Barta bounds for the 5gφ level of ClLi¹⁹⁺ at R = 0.8

An electron in ℝ³ has H = −½Δ − 17/r_A − 3/r_B in atomic units, with A and B fixed 0.8 apart. With ξ = (r_A+r_B)/0.8 and η = (r_B−r_A)/0.8, 5gφ is ρ³e^(3iφ)f(ξ)g(η), in cylindrical ρ and φ, where f has no node and g has one node. We enclose its energy E without any integral.

Bounds are rounded outwards (lower ones down, upper ones up). Gaps come from the printed bounds.

For E = −(25/8)p², 2r_Ar_B(H−E) acts on fg as the sum of
X = −(ξ²−1)∂² − 8ξ∂ + p²(ξ²−1) − 16ξ and Y = −(1−η²)∂² + 8η∂ + p²(1−η²) − 11.2η.
X's lowest eigenvalue α and Y's second β grow with p and cancel at 5gφ, so α + β ≥ 0 at some p proves E ≥ −(25/8)p². Barta's inequality, applied between the nodes, keeps them within the ranges of Xf/f and Yg/g for trial functions with the right numbers of nodes. These ratios have poles unless Xf and Yg vanish at the nodes.

From below, take p = 1.59, t = (ξ−1)/(ξ+1) in [0,1), and f = (ξ+1)^(1.04) e^(−1.59ξ)h(t). Then Xf/f has the term (3.18×5.04 − 16)ξ ≥ 0.0272, and the rest is −7.4672 − 4.2016t − [t(1−t)²h″ + (4 − 6.28t − 4.08t²)h′]/h. Put h = exp(∫v dt) with v = 0.4. That makes the rest
−9.0672 − 1.8496t + 1.952t² − 0.16t³,
whose turning and end values are −9.0672 at t = 0, −9.5240 at 0.51 and −9.1248 at 1. Adding the ξ term's 0.0272, α ≥ −9.497.
Put g = (η−0.27)exp(∫v dη) with v = ℓ + (η−0.27)(0.11 − 0.02η), where ℓ ≈ 1.1649 has the least degree that makes Yg vanish at 0.27. Then Yg/g = 2.5281 − 11.2η − 2.5281η² − (1−η²)(1.4041 + 0.2220η − 0.0321η² − 0.0046η³ + 0.0004η⁴) + 8η(1.1352 + 0.1154η − 0.02η²) − (−8.4091 − 2.3698η − 0.22η² + 0.04η³), the last bracket coming from differentiating the factor (η−0.27). That is
9.5330 + 0.0296η + 0.0513η² + 0.0266η³ − 0.0325η⁴ − 0.0046η⁵ + 0.0004η⁶,
which runs from 9.5006 at η = −1 to 9.6039 at 1. So β ≥ 9.500, α + β ≥ 0.003, and E ≥ −(25/8)(1.59)² ≥ −7.901. Here and below, coefficients are shown rounded, but each step and value uses the exact ones.

From above, take p = 1.565, and f = (ξ+1)^(1.11) e^(−1.565ξ)h(t). Then Xf/f has the term (3.13×5.11 − 16)ξ ≤ −0.0057, and the rest is −7.914 − 4.562t − [t(1−t)²h″ + (4 − 6.04t − 4.22t²)h′]/h. Put h = exp(∫v dt) with v = 0.45. That makes the rest
−9.714 − 2.047t + 2.304t² − 0.203t³,
whose turning and end values are −9.714 at t = 0, −10.188 at 0.47 and −9.659 at 1. Adding the ξ term's −0.0057, α ≤ −9.66.
Put g = (η−0.27)exp(∫v dη) with v = ℓ + (η−0.27)(0.1 − 0.02η), where ℓ ≈ 1.165 has the least degree that makes Yg vanish at 0.27. Then Yg/g = 2.449 − 11.2η − 2.449η² − (1−η²)(1.400 + 0.200η − 0.034η² − 0.004η³ + 0.0004η⁴) + 8η(1.138 + 0.105η − 0.02η²) − (−8.429 − 2.370η − 0.2η² + 0.04η³)
= 9.478 + 0.073η + 0.029η² + 0.004η³ − 0.035η⁴ − 0.004η⁵ + 0.0004η⁶,
whose turning and end values are 9.399 at η = −1, 9.546 at 0.96 and 9.545 at 1. So β ≤ 9.55, α + β ≤ −0.11, and E ≤ −(25/8)(1.565)² ≤ −7.65.

At p = 1.59, α's floor −9.497 becomes −11.65 without the coefficient 0.4. At p = 1.59, β's floor 9.500 becomes 7.01 with the node 0.27 at 0.22, 7.22 with the node 0.27 at 0.32, 8.38 without the coefficient 0.11 and 9.29 without the coefficient −0.02. Without (ξ+1)^(1.04), Xf/f would fall like −3.28ξ and give no bound.

Tuning p, the nodes and the polynomials in the two exponents, of the listed degrees in t and η, gives these bounds on E. It starts from a fit to the finite-difference results below. The slack is how far the floors lie under α and β at the true p.
degrees | lower | upper | gap/(−E) | slack under α, β | time
0, 1 | −8.79 | −6.93 | 24% | 2, 1 | 20 ms
0, 2 | −8.47 | −7.01 | 19% | 2, 0.06 | 40 ms
1, 3 | −7.87 | −7.72 | 1.9% | 0.02, 0.005 | 50 ms
1, 4 | −7.87 | −7.72 | 1.9% | 0.02, 3×10⁻⁵ | 70 ms
2, 5 | −7.8626 | −7.8599 | 0.034% | 0.004, 5×10⁻⁶ | 90 ms
3, 7 | −7.86144 | −7.86115 | 0.0037% | 8×10⁻⁵, <10⁻⁶ | 0.1 s
4, 9 | −7.8614129 | −7.8614031 | 0.00012% | 2×10⁻⁵, <10⁻⁶ | 0.1 s

Finite differences, uncertified, give E ≈ −7.86141 and α = −β ≈ −9.537, with g vanishing at η ≈ 0.269.